Gap of a frustration-free condensate with 4 modes

N bosons with annihilators a, b, c, d have the Hamiltonian H/N, where H = B₁†B₁ + B₂†B₂ + B₃†B₃ + B₄†B₄ + B₅†B₅ + B₆†B₆ + B₇†B₇ and
B₁ = a² − ab
B₂ = 2a² − ac
B₃ = 2ab − ac
B₄ = 2ab − bc
B₅ = 2ac − c²
B₆ = ad − bd
B₇ = 2ad − cd
Bound the least nonzero level Δ as N → ∞.

All bounds are rounded outwards (lower ones down, upper ones up). The percentage width comes from the printed bounds.

H is a sum of positive terms hᵢⱼ, one for each pair of particles. On monomials in the creation operators it acts by differentiation, and is an integer matrix. It conserves n(d). Two particles: H = [[10,−1,−2,0,0], [−2,9,−2,−2,0], [−4,−2,6,0,−4], [0,−2,0,1,0], [0,0,−2,0,2]] on a²,ab,ac,bc,c²; H = [[5,−1,−2], [−1,1,0], [−2,0,1]] on ad,bd,cd; and H = 0 on any other pair. So a pair term has norm at most 11.688.

Upper bounds. A condensate φ on which every B vanishes has zero energy. Move one boson to an eigenvector of the weighted sum of ∇B∇Bᵀ/|φ|². That state is an eigenstate of H/N up to an error of order 1/√N, so each nonzero eigenvalue x is at least Δ. A search for condensates with low x gave these examples. By amplitudes a:b:c:d,
0:1:0:0 has [[9,0,−2,0], [0,0,0,0], [−2,0,1,0], [0,0,0,1]], x(x − 1)(x² − 10x + 5) = 0, so Δ ≤ 5 − 2√5 ≤ 0.5279.
0:0:0:1 has [[5,−1,−2,0], [−1,1,0,0], [−2,0,1,0], [0,0,0,0]], x²(x − 1)(x − 6) = 0, so Δ ≤ 1.
1:1:2:0 has [[25,−1,−12,0], [−1,5,−2,0], [−12,−2,7,0], [0,0,0,0]]/6, x²(x − 1)(6x − 31) = 0, so Δ ≤ 1.
3:3:6:1 has [[230,−10,−110,0], [−10,46,−18,0], [−110,−18,64,0], [0,0,0,0]]/55, x²(605x² − 3740x + 3144) = 0, so Δ ≤ 1.004.
1:1:2:2 has [[45,−5,−20,0], [−5,9,−2,0], [−20,−2,11,0], [0,0,0,0]]/10, x²(10x² − 65x + 57) = 0, so Δ ≤ (65 − √1945)/20 ≤ 1.045.
1:1:2:4 has [[105,−17,−44,0], [−17,21,−2,0], [−44,−2,23,0], [0,0,0,0]]/22, x²(242x² − 1639x + 1437) = 0, so Δ ≤ 1.035.

Lower bounds. H² sums products of pair terms that coincide (≥ 0), share one particle (T) or are disjoint (R ≥ 0). If T + tR ≥ κH for n particles and some fixed t, averaging over the n-subsets of N particles gives T + tR(n − 3)/(N − 3) ≥ κH(N − 2)/(n − 2). For large N the left side is at most H², so Δ ≥ κ/(n − 2). For n = 3, κ is the least generalized eigenvalue away from the zero mode. On the classes of connected states on which H acts:
a³,a²b,a²c,ab²,abc,ac²,b²c,bc²,c³: H = [[30,−2,−4,0,0,0,0,0,0], [−6,28,−4,−2,−4,0,0,0,0], [−12,−4,22,0,−1,−8,0,0,0], [0,−2,0,18,−2,0,−4,0,0], [0,−8,−2,−4,16,−4,0,−8,0], [0,0,−8,0,−2,14,0,0,−12], [0,0,0,−4,0,0,2,0,0], [0,0,0,0,−4,0,0,4,0], [0,0,0,0,0,−4,0,0,6]], T = [[630,−70,−140,4,10,24,0,0,0], [−210,556,−116,−46,−118,40,4,24,0], [−420,−116,392,12,5,−192,0,4,72], [12,−46,12,170,−34,8,−40,8,0], [60,−236,10,−68,186,−52,8,−88,24], [72,40,−192,8,−26,192,0,8,−144], [0,4,0,−40,4,0,10,0,0], [0,24,4,8,−44,8,0,26,0], [0,0,24,0,4,−48,0,0,48]], κ = −1.230
a²d,abd,acd,b²d,bcd,c²d: H = [[20,−2,−4,0,0,0], [−4,15,−2,−2,−4,0], [−8,−2,12,0,−1,−8], [0,−1,0,2,0,0], [0,−4,−1,0,3,0], [0,0,−4,0,0,4]], T = [[270,−41,−82,4,10,24], [−82,132,−10,−22,−38,8], [−164,−10,122,4,−5,−72], [4,−11,2,2,2,0], [20,−38,−5,4,14,4], [24,4,−36,0,2,26]], 124κ⁵ − 3708κ⁴ + 34877κ³ − 109001κ² + 34941κ + 77283 = 0, κ = −0.6422
ad²,bd²,cd²: H = [[10,−2,−4], [−2,2,0], [−4,0,2]], T = [[60,−12,−24], [−12,4,4], [−24,4,10]], (κ − 1)(κ − 6) = 0, κ = 1
That proves nothing.
For n = 4, t = 1, κ is the least generalized eigenvalue away from the zero mode. On the classes of connected states on which H acts:
the 14 states connected to a⁴: κ = −1.367
the 10 states connected to a³d: κ = −0.5065
a²d²,abd²,acd²,b²d²,bcd²,c²d²: H = [[30,−3,−6,0,0,0], [−6,21,−2,−4,−6,0], [−12,−2,18,0,−2,−12], [0,−2,0,4,0,0], [0,−6,−2,0,5,0], [0,0,−6,0,0,6]], T + R = [[760,−114,−228,12,28,64], [−228,352,−8,−76,−108,16], [−456,−8,350,8,−26,−208], [12,−38,4,16,8,0], [56,−108,−26,16,46,16], [64,8,−104,0,8,76]], 315κ⁵ − 18819κ⁴ + 375024κ³ − 2907318κ² + 7345684κ − 4023360 = 0, κ = 0.7492
ad³,bd³,cd³: H = [[15,−3,−6], [−3,3,0], [−6,0,3]], T + R = [[180,−36,−72], [−36,12,12], [−72,12,30]], (κ − 2)(κ − 12) = 0, κ = 2
That proves nothing.

Lower bounds on Δ as n grows. Knabe's version uses only the n-particle gap ε and the pair term's norm, and the other columns are κ/(n − 2):
n | largest matrix | gap ε of H ≥ | Knabe (ε − 11.688)/(n − 2) | t = 0 | t = 1 | t = 100 | seconds
3 | 9 | 1.052 | none | fails (≈ −1.2) | fails (≈ −1.2) | fails (≈ −1.2) | 0.02
4 | 14 | 1.478 | none | fails (≈ −0.75) | fails (≈ −0.68) | fails (≈ −0.0068) | 0.03
5 | 20 | 1.964 | none | fails (≈ −0.48) | fails (≈ −0.37) | 0.360 | 0.04
7 | 35 | 3.03 | none | fails (≈ −0.20) | 0.00214 | 0.510 | 0.07
10 | 65 | 4.644 | none | fails (≈ −0.014) | 0.306 | 0.5208 | 0.1
15 | 135 | 7.296 | none | 0.113 | 0.465 | 0.5238 | 0.4
25 | 350 | 12.58 | 0.0387 | 0.206 | 0.495 | 0.5256 | 3

So 0.5256 ≤ Δ ≤ 0.5279, a width of 0.44% of the upper bound. A worst state (uncertified) at n = 25, t = 100 has mean composition <1:96:4:≈0%, against 0:100:0:0% for the best condensate above.